30 strictly correlated electrons in a dome-shaped cloud with a dome-shaped core

In continuous three-dimensional space, 30 electrons have a density ρ that is the sum of a part ∝ (1 − r²/4) for r < 2, holding 0.5, and a part ∝ (1 − r²/100)² for r < 10, holding 29.5. Pairs at distance d repel with w = 1/d. V is the least mean repulsion of any plan, a joint distribution of the 30 positions with density ρ.

Bounds on V and on integrals are rounded outwards (lower ones down, upper ones up), and percentages come from the printed numbers unless stated otherwise. The tangent's constant term is rounded down.

For a closed-form bound, project each position stereographically to a unit vector X in four dimensions, with r = 4.8 on the equator. Then 1/d = cc′/|X − X′| for c² = 9.6/(23.04 + r²). By its tangent in |X − X′|² near 1.45², 1/|X − X′| is at least 0.7064 + 0.328 X·X′. The pair sums are squares of Σc and ΣcX less self-terms, and a mean square is at least the squared mean. With ∫ρc ≥ 13.09, ∫ρc² ≤ 5.925 and |∫ρcX| ≥ 0.22, this gives V ≥ ½[0.7064(13.09² − 5.925) + 0.328(0.22² − 5.925)] ≥ 57.4.

Upper bounds. The mean number N(r) within r is 1, 2, … at r = 1.67, 2.31, 2.77, 3.13, 3.43, 3.70, 3.94, 4.16, 4.38, 4.58, 4.77, 4.96, 5.14, 5.32, 5.50, 5.67, 5.85, 6.02, 6.20, 6.38, 6.56, 6.75, 6.94, 7.15, 7.36, 7.60, 7.87, 8.19, 8.61. Cut ρ into 3000 thin shells of equal weight, deal them into 100 equally likely configurations, optimize each one's angles and rotate it at random. Placing electrons at N(r) = t, 1 + t, 2 + t, … for 0 < t < 1 gives V ≤ 64.257, the zigzag t, 2 − t, 2 + t, 4 − t, 4 + t, … gives 64.238, and annealing the deal gives 64.208 (25 s).

Lower bounds. Suppose w ≥ g = u(r) + u(r′) + Σ_{l≤L} K_l(r, r′) P_l(cos θ) at all radii and mutual angles θ, where each kernel K_l is positive semidefinite. Summed over all pairs and self-pairs, its term is a sum of squared multipole moments, which average at least those of ρ (zero for l > 0). So V ≥ 29∫ρu + ½∬ρρK₀ − ½Σ∫ρK_l(r, r). A semidefinite program finds g in 22 radial splines, and interval arithmetic checks it everywhere, lowering it slightly where needed. Gaps to the best plan are relative to its repulsion:
L | unknowns | V ≥ | gap | time | g at r = r′ = 5.5
0 | 253 | 43.421 | 32% | 4 s | 0.091
1 | 506 | 57.834 | 9.9% | 8 s | 0.129 + 0.061 cos θ
2 | 759 | 61.326 | 4.5% | 12 s | 0.141 + 0.079 cos θ + 0.029 P₂
3 | 1012 | 63.176 | 1.6% | 10 s | 0.149 + 0.095 cos θ + 0.049 P₂ + 0.021 P₃
4 | 1265 | 63.803 | 0.63% | 14 s | 0.154 + 0.105 cos θ + 0.063 P₂ + 0.032 P₃ + 0.012 P₄
6 | 1771 | 64.153 | 0.086% | 20 s | 0.159 + 0.116 cos θ + 0.078 P₂ + 0.047 P₃ + 0.025 P₄ + 0.011 P₅ + 0.003 P₆
8 | 2277 | 64.159 | 0.076% | 34 s | 0.160 + 0.117 cos θ + 0.080 P₂ + 0.050 P₃ + 0.027 P₄ + 0.013 P₅ + 0.004 P₆ + 0.001 P₇
Terms of g under 0.0005 in size are left out.

So 64.159 ≤ V ≤ 64.208. What follows is uncertified. In the best plan, multipole fluctuations account for 2% of the unrounded gap (l = 1), 6% (l = 2), 5% (l = 3), 5% (l = 4), 6% (l = 5), 4% (l = 6) and 6% (l = 7). The rest is any other l, w − g on the plan's pairs, and discretization.

The bound's derivative approximates the Kantorovich potential v = δV/δρ; a trap −v would balance the repulsion. The last three columns are averages over the best plan, for an electron at r and for the count within r:
r | N(r) | ρ | v − v(9.2) | r² × outward force | distance to nearest neighbour | count's variance
0.91 | 0.20 | 0.060 | 3.03 | 0.13 | 3.1 | 0.2
1.4 | 0.65 | 0.049 | 2.93 | 0.44 | 3.1 | 0.2
3.1 | 3.92 | 0.025 | 2.41 | 3.63 | 3.3 | 0.8
3.9 | 6.83 | 0.022 | 2.09 | 6.30 | 3.6 | 1.3
4.6 | 10.11 | 0.019 | 1.79 | 9.28 | 3.6 | 0.8
5.2 | 13.33 | 0.016 | 1.52 | 12.01 | 3.9 | 1.0
5.8 | 16.74 | 0.014 | 1.26 | 14.78 | 4.0 | 1.3
6.3 | 19.58 | 0.011 | 1.04 | 16.85 | 4.3 | 1.7
6.9 | 22.79 | 0.0085 | 0.795 | 19.11 | 4.5 | 1.1
7.7 | 26.38 | 0.0051 | 0.489 | 21.53 | 4.7 | 1.0
8.9 | 29.47 | 0.0013 | 0.0891 | 24.09 | 5.0 | 0.7
9.2 | 29.78 | 0.00073 | 0 | 24.54 | 5.2 | 0.2

How closely the rounded series for g follow w at r = r′ = 5.5 (rounded and not yet lowered, they can slightly exceed it):
θ | w | L = 1 | L = 2 | L = 4 | L = 8
15° | 0.696 | 0.188 | 0.243 | 0.346 | 0.413
30° | 0.351 | 0.182 | 0.228 | 0.295 | 0.323
45° | 0.238 | 0.172 | 0.204 | 0.233 | 0.238
60° | 0.182 | 0.160 | 0.177 | 0.181 | 0.182
75° | 0.149 | 0.145 | 0.150 | 0.147 | 0.149
90° | 0.129 | 0.129 | 0.127 | 0.127 | 0.129
105° | 0.115 | 0.113 | 0.109 | 0.114 | 0.115
120° | 0.105 | 0.099 | 0.098 | 0.104 | 0.105
150° | 0.094 | 0.076 | 0.091 | 0.092 | 0.095
180° | 0.091 | 0.068 | 0.091 | 0.092 | 0.090

Each program's dual is a relaxed pair distribution. In any plan 30 + 2⟨Σ_{i<j} P_l(cos θ)⟩ is a mean square, but these distributions need to keep it nonnegative only for l ≤ L:
l | L = 1 | L = 2 | L = 4 | L = 8 | plan
1 | 0.1 | 0.1 | 0.2 | 0.1 | 0.1
2 | −399 | 0.6 | 0.5 | 0.8 | 0.8
3 | 72 | −415 | 0.6 | 0.6 | 0.7
4 | 346 | 304 | 9 | 5 | 4
5 | −22 | 24 | −222 | 14 | 14
6 | −223 | 301 | 220 | 4 | 6